Delsarte–Yudin and Cohn–Woo three-point bounds for 14 particles on the sphere S⁹ with the softened repulsion 1/(r² + 2)³

N = 14 classical particles lie on the unit sphere in ℝ¹⁰, and r is the chord between two. The energy E sums 1/(r² + 2)³ over all 91 pairs, and E₀ is its minimum.

Bounds are rounded outwards (lower ones down, upper ones up). The percentages that pairs and triples leave or close come from the printed bounds, and shares of the slack are rounded so that they add up.

With t = x·y = 1 − r²/2, a pair has f(t) = 1/(4 − 2t)³. The zonal polynomials of S⁹ are P₁ = t, P₂ = (10t² − 1)/9, P₃ = (4t³ − t)/3, P₄ = (56t⁴ − 24t² + 1)/33, … By the addition theorem, each structure factor S_k = 1 + (1/7) Σ_pairs P_k(t) is a sum of squares. For h = Σ c_k P_k,
E = 98 c₀ − 7 h(1) + Σ_pairs (f − h) + 7 Σ_(k≥1) c_k S_k,
so E₀ ≥ 98 c₀ − 7 h(1) if h ≤ f and c₁, c₂, … ≥ 0.

Where should h touch f? The uniform moments are ⟨t^j⟩ = 0, 1/10, 0, … If S₁ to S_m vanished, a particle's 13 partners would have Σ t^j = 14⟨t^j⟩ − 1 = −1, 2/5, −1, … up to j = m. Rule m, the Gauss or Radau quadrature for these sums, puts w partners at each root t of a polynomial. As f's derivatives are nonnegative, its Hermite interpolant there is an h ≤ f. Each has c_k ≥ 0, and proves E₀ ≥ 7 Σ w f. The last column is the rule's own 1 + Σ w P_(m+1)(t), which no real configuration can make negative. All entries are calculated from the unrounded t and w.
m | polynomial | t (w) | f(t) | lower bound | S_(m+1)
1 | 13t + 1 | −1/13 (13) | 0.01395 | 1.2696 | −0.36
2 | (t + 1)(20t + 1) | −1 (0.37), −1/20 (12.63) | 0.004630, 0.01451 | 1.2948 | 0.84
At m = 3, 5t² + 15t + 1 has a root outside (−1, 1). Rule 2 has S₄ = 1.7, S₅ = 0.54, S₆ = 1.2, S₇ = 0.68, S₈ = 1.4, and nothing negative up to k = 14, so by duality those degrees add nothing.

For an explicit h of degree 2, round the nodes to −1, −0.05, −0.05 (doubled where h is tangent). Calculated unrounded and shown to 6 decimals, f's divided differences are
order 0: 0.00463, 0.014509, 0.014509
order 1: 0.0104, 0.021233
order 2: 0.011404
h = 0.00463 + 0.0104(t + 1) + 0.011404(t + 1)(t + 0.05)
= 0.0156 + 0.022374t + 0.011404t²
= 0.01674 + 0.022374 P₁ + 0.010263 P₂.
Here f − h = (t + 1)(t + 0.05)² f⁽³⁾(ξ)/6 ≥ 0, h(1) = 0.049377 and E₀ ≥ 1.294.

Could real particles follow rule 2? Call its shells A, B. The polynomials ℓ_a = Σ ℓ_ak P_k that are 1 on shell a and 0 on the others are −0.0526 − 1.0526 P₁, 1.0526 + 1.0526 P₁. Sums of their products would be uniform averages, so a pair in shell c, at t, would carry 14 Σ ℓ_ak ℓ_bk P_k(t)/n_k − ℓ_a(1)δ_bc − ℓ_b(1)δ_ac triangles with the other sides a and b, where n_k = 1, 10 counts harmonics. The table uses the unrounded t and ℓ.
ab on c | Gram determinant | count
AA on A | −4 | 0.698
AB on A | −1.103 | −1.33
BB on A | −0.01 | 13.961
AA on B | −1.103 | −0.039
AB on B | −0.01 | 0.407
BB on B | 0.992 | 11.224
The count is negative for AB on A and AA on B. The count is positive, although a negative determinant forbids the triangle, for AA on A, BB on A and AB on B.

For three distinct particles x, y, z let u = x·y, v = x·z, p = y·z − uv and q = (1 − u²)(1 − v²). The zonal polynomials of the azimuths about x become Q₀ = 1, Q₁ = p, Q₂ = (9p² − q)/8, Q₃ = (11p³ − 3pq)/8, Q₄ = (143p⁴ − 66p²q + 3q²)/80, Q₅ = (39p⁵ − 26p³q + 3pq²)/16, … Averaged over triples, M_k[i, j] = 12⟨u^i v^j Q_k⟩ + ⟨u^(i+j) (1 − u²)^k⟩ is positive semidefinite, by the same addition theorem, and the Gram determinant requires q ≥ p². A semidefinite program adds this up to total degree D, and interval arithmetic verifies its bound.
D | moments | nearest shells t (w) with w > 0.06, uncertified | lower bound | seconds
4 | 10 | −1 (0.4), −0.07 (9.9), 0.02 (2.7) | 1.29728 | 0.09
6 | 22 | −0.88 (0.5), −0.08 (7.4), −7×10⁻⁵ (5.1) | 1.29971 | 0.3
8 | 40 | −1 (0.1), −0.94 (0.2), −0.24 (2.2), −0.01 (10.4) | 1.30266 | 0.2
10 | 66 | −1 (0.3), −0.2 (3.6), 3×10⁻⁵ (9.1) | 1.30273 | 0.7
12 | 101 | −1 (0.3), −0.2 (3.6), 0 (9.1) | no gain | 1.8
14 | 146 | −1 (0.3), −0.2 (3.6), 0 (9.1) | no gain | 2.2

The best of 1000 numerical descents has, numerically, 2 kinds of site (8 + 6). Its pairs lie at t = −1/2 (×6), −1/3 (×12), 0 (×73), where f = 0.008000, 0.009840, 0.01563. Its verified energy gives 1.30273 ≤ E₀ ≤ 1.30671. Random positions average 1.6752, so the correlation energy (the amount that the upper bound saves) is 0.3685. Pairs alone leave 3.2% of the correlation energy. Triples close 20.8% of that at D = 4, 41.2% at D = 6, 66.0% at D = 8, 66.6% at D = 10, 66.6% at D = 12 and 66.6% at D = 14, leaving 1.1%.

At D = 6 the gain over pairs (uncertified) falls to 13% without M₁ and 23% without M₂. It stays above 95% without any one of q ≥ p², M₀ and M₃. At D = 10, S₁ to S₄ are 0, 0.034, 0.91, 1.6 in the relaxed optimum (where 0 means under 10⁻⁴) and 0, 0.0053, 1.1, 1.2 in the trial. On the trial, the certificate's slack comes from M₂ (76%), pairs off the contacts (21%) and smaller terms (3%). No pair's slack can exceed the gap, so interval bounds on it show that a ground state has every r ≥ 0.36.